A sum of squares for two coupled anharmonic coordinates

(a) A particle in two dimensions has H = −∇² + V with V = 4x⁴ + 2y⁴ + x²y − y²/4 (ħ²/2m = 1). E₀ is its lowest energy. Enclose E₀ between a sum of squares and a Gaussian.
(b) As in (a), with V = 4x⁴ + 2y⁴ + x²y − y²/2.
(c) As in (a), with V = 4x⁴ + 2y⁴ + x²y − y².

Bounds are rounded outwards (lower ones down, upper ones up). Gaps and percentages come from the rounded numbers as printed.

(a) For any real vector field W, H = ΣAᵢ†Aᵢ + U with Aᵢ = ∂ᵢ + Wᵢ and U = V + div W − |W|². So E₀ ≥ min U.

W = (4x/3, 4y/3) has div W = 8/3 and |W|² = 16x²/9 + 16y²/9, so
  U = 4x⁴ + 2y⁴ + x²y − 16x²/9 − 73y²/36 + 8/3
    = 4(x² + y/8 − 2/9)² + 2(y² − 41/72)² + (3/16)(y + 16/27)² + 13645/7776
and E₀ ≥ 13645/7776 > 1.75.

W = (5x/3, 7y/6 + 1/6) has div W = 17/6 and |W|² = 25x²/9 + 49y²/36 + 7y/18 + 1/36, so
  U = 4x⁴ + 2y⁴ + x²y − 25x²/9 − 29y²/18 − 7y/18 + 101/36
    = 4(x² + y/8 − 25/72)² + 2(y² − 67/144)² + (3/16)(y − 1/9)² + 725/384
and E₀ ≥ 725/384 > 1.88.

Upper bound. Let ψ² be Gaussian with variances (α, β) and mean (0, y₀), so that its kinetic energy is 1/(4α) + 1/(4β). Here ⟨V⟩ = 12α² + 2y₀⁴ + 12y₀²β + 6β² + y₀α − y₀²/4 − β/4. With α = 1/4, β = 1/4 and y₀ = −1/20, E₀ ≤ (1 + 1) + (3/4 + 30601/80000 − 1/80 − 101/1600) < 3.06.

So 1.88 ≤ E₀ ≤ 3.06, a gap of 40% of the zero-point energy (2.95). Numerically (uncertified) E₀ ≈ 2.940. On the same scale the lower bounds 1.75 and 1.88 miss it by 40% and 36%, and the upper by 4.1%.

(b) W = (x, y) has div W = 2 and |W|² = x² + y², so
  U = 4x⁴ + 2y⁴ + x²y − x² − 3y²/2 + 2
    = 4(x² − y²/16 − 3/16)² + (127/64)(y² − 51/127)² + (1/2)(xy + x)² + 391/254
and E₀ ≥ 391/254 > 1.53.

W = (9x/5, y + 1/5) has div W = 14/5 and |W|² = 81x²/25 + y² + 2y/5 + 1/25, so
  U = 4x⁴ + 2y⁴ + x²y − 81x²/25 − 3y²/2 − 2y/5 + 69/25
    = 4(x² + y/8 − 81/200)² + 2(y² − 2/5)² + (3/80)(y + 1/15)² + 6689/3750
and E₀ ≥ 6689/3750 > 1.78.

Upper bound. Here ⟨V⟩ = 12α² + 2y₀⁴ + 12y₀²β + 6β² + y₀α − y₀²/2 − β/2. With α = 1/4, β = 5/16 and y₀ = −1/20, E₀ ≤ (1 + 4/5) + (3/4 + 23813/40000 − 1/80 − 63/400) < 2.98.

So 1.78 ≤ E₀ ≤ 2.98, a gap of 41% of the zero-point energy (2.90). Numerically (uncertified) E₀ ≈ 2.864. On the same scale the lower bounds 1.53 and 1.78 miss it by 46% and 37%, and the upper by 4.0%.

(c) W = (x, y) has div W = 2 and |W|² = x² + y², so
  U = 4x⁴ + 2y⁴ + x²y − x² − 2y² + 2
    = 4(x² + y/8 − 1/8)² + 2(y² − 7/12)² + (13/48)(y + 3/13)² + 1163/936
and E₀ ≥ 1163/936 > 1.24.

W = (3x/2, y + 1/8) has div W = 5/2 and |W|² = 9x²/4 + y² + y/4 + 1/64, so
  U = 4x⁴ + 2y⁴ + x²y − 9x²/4 − 2y² − y/4 + 159/64
    = 4(x² + y/8 − 9/32)² + 2(y² − 9/16)² + (3/16)(y + 1/12)² + 589/384
and E₀ ≥ 589/384 > 1.53.

Upper bound. Here ⟨V⟩ = 12α² + 2y₀⁴ + 12y₀²β + 6β² + y₀α − y₀² − β. With α = 1/4, β = 1/3 and y₀ = −1/30, E₀ ≤ (1 + 3/4) + (3/4 + 271801/405000 − 1/120 − 301/900) < 2.83.

So 1.53 ≤ E₀ ≤ 2.83, a gap of 46% of the zero-point energy (2.85). Numerically (uncertified) E₀ ≈ 2.705. On the same scale the lower bounds 1.24 and 1.53 miss it by 51% and 41%, and the upper by 4.4%.